A Delsarte–Yudin test of the axes through the 3-element subsets of 13 objects as a ground state of exp(−2r)/r on ℝP¹¹

N = 286 undirected axes in ℝ¹² act as classical particles. Two at an angle θ have the distance r = sin θ. The energy E sums exp(−2r)/r over all 40755 pairs, and E₀ is its minimum. The candidate is the axes through the vectors in ℝ¹³ with 3 entries 10 and 10 entries −3, normalized, in the hyperplane of zero sum.

Bounds are rounded outwards (lower ones down, upper ones up). Unlike other decimals, differences from a bound (also as percentages) use its printed value, and shares of the slack are rounded so that they add up.

Each has squared length 390. Moving j of the positive entries, in C(3, j) C(10, j) ways, lowers the dot product by 169j, so the inner product of the unit vectors is 1 − (13/30)j. For axes these inner products are squared.

Write exp(−2r)/r as f(t), with t = cos²θ. The zonal polynomials of ℝP¹¹ are P₁ = (12t − 1)/11, P₂ = (224t² − 84t + 3)/143, P₃ = (384t³ − 288t² + 48t − 1)/143, P₄ = (12672t⁴ − 14784t³ + 5040t² − 504t + 7)/2431, P₅ = (512512t⁵ − 823680t⁴ + 443520t³ − 92400t² + 6300t − 63)/46189, … Decimals are calculated from unrounded values, and then rounded.
t | partners n | f | P₁ | P₂ | P₃ | P₄ | P₅
4/225 | 135 | 0.139015 | −59/825 | 6143/556875 | −0.0016471 | −0.00018466 | 0.00048080
9/100 | 120 | 0.1555601 | 2/275 | −12/625 | 1523/171875 | −0.0030778 | 0.00060341
289/900 | 30 | 0.2335766 | 214/825 | −3412/556875 | −0.017962 | 0.0041427 | 0.0023787
So E/N = ½ Σ n f = 22.22077. The candidate's structure factors S_k = 1 + Σ n P_k are S₁ = 0, S₂ = 52/37125, S₃ = 725114/556875, S₄ = 0.73002, S₅ = 1.2087, so it's a 1-design. Any configuration's S_k are sums of squares, and for h = Σ c_k P_k,
2E/N = 286c₀ − h(1) + Σ n (f − h) + Σ_(k≥1) c_k S_k.
A bound needs h ≤ f and c₁, c₂, … ≥ 0.

Interpolating f at its own 4/225, 4/225, 9/100, 9/100, 289/900, 289/900 gives Newton coefficients 0.139015, 0.2110329, 0.2499732, 0.2691168, 0.3713972, 0.5099694, and h = 0.15817 + 0.3185916 P₁ + 0.3777869 P₂ + 0.3205534 P₃ + 0.1759765 P₄ + 0.04595985 P₅. It proves E₀/N ≥ 21.9197, and misses the candidate by (c₂S₂ + c₃S₃ + c₄S₄ + c₅S₅)/2 ≈ 0.301.

In an ideal 2-design, the 285 partners would have Σt = 137/6, Σt² = 115/28. Radau quadrature puts them at 0 and the root of 1918t − 345, that is at 0, 0.1799, with weights 158.06, 126.94. Let h touch f nearby. The divided differences of f at 0, 1/5, 1/5 are
order 0: 0.1353353, 0.1868811, 0.1868811
order 1: 0.2577292, 0.3257401
order 2: 0.3400549
Newton's products expand as
t = 1/12 + (11/12) P₁
t(t − 1/5) = 1/840 + (77/480) P₁ + (143/224) P₂
So h = 0.1572175 + 0.2908022 P₁ + 0.2170886 P₂. The slack f − h = t(t − 1/5)² f⁽³⁾(ξ)/6 is nonnegative, like every derivative of f. Hence E₀/N ≥ (286c₀ − h(1))/2 ≈ (286 × 0.1572175 − 0.6651083)/2, and
22.1495 ≤ E₀/N ≤ 22.2208.

These bounds differ by 0.0713, which is 22% of the 0.329 saved over random positions. Of the slack, 18.9% comes from t = 4/225, 33.4% from t = 9/100, 47.5% from t = 289/900 and 0.2% from S₂.

Lower degrees give 21.82 (degree 1, contacts at 0.08).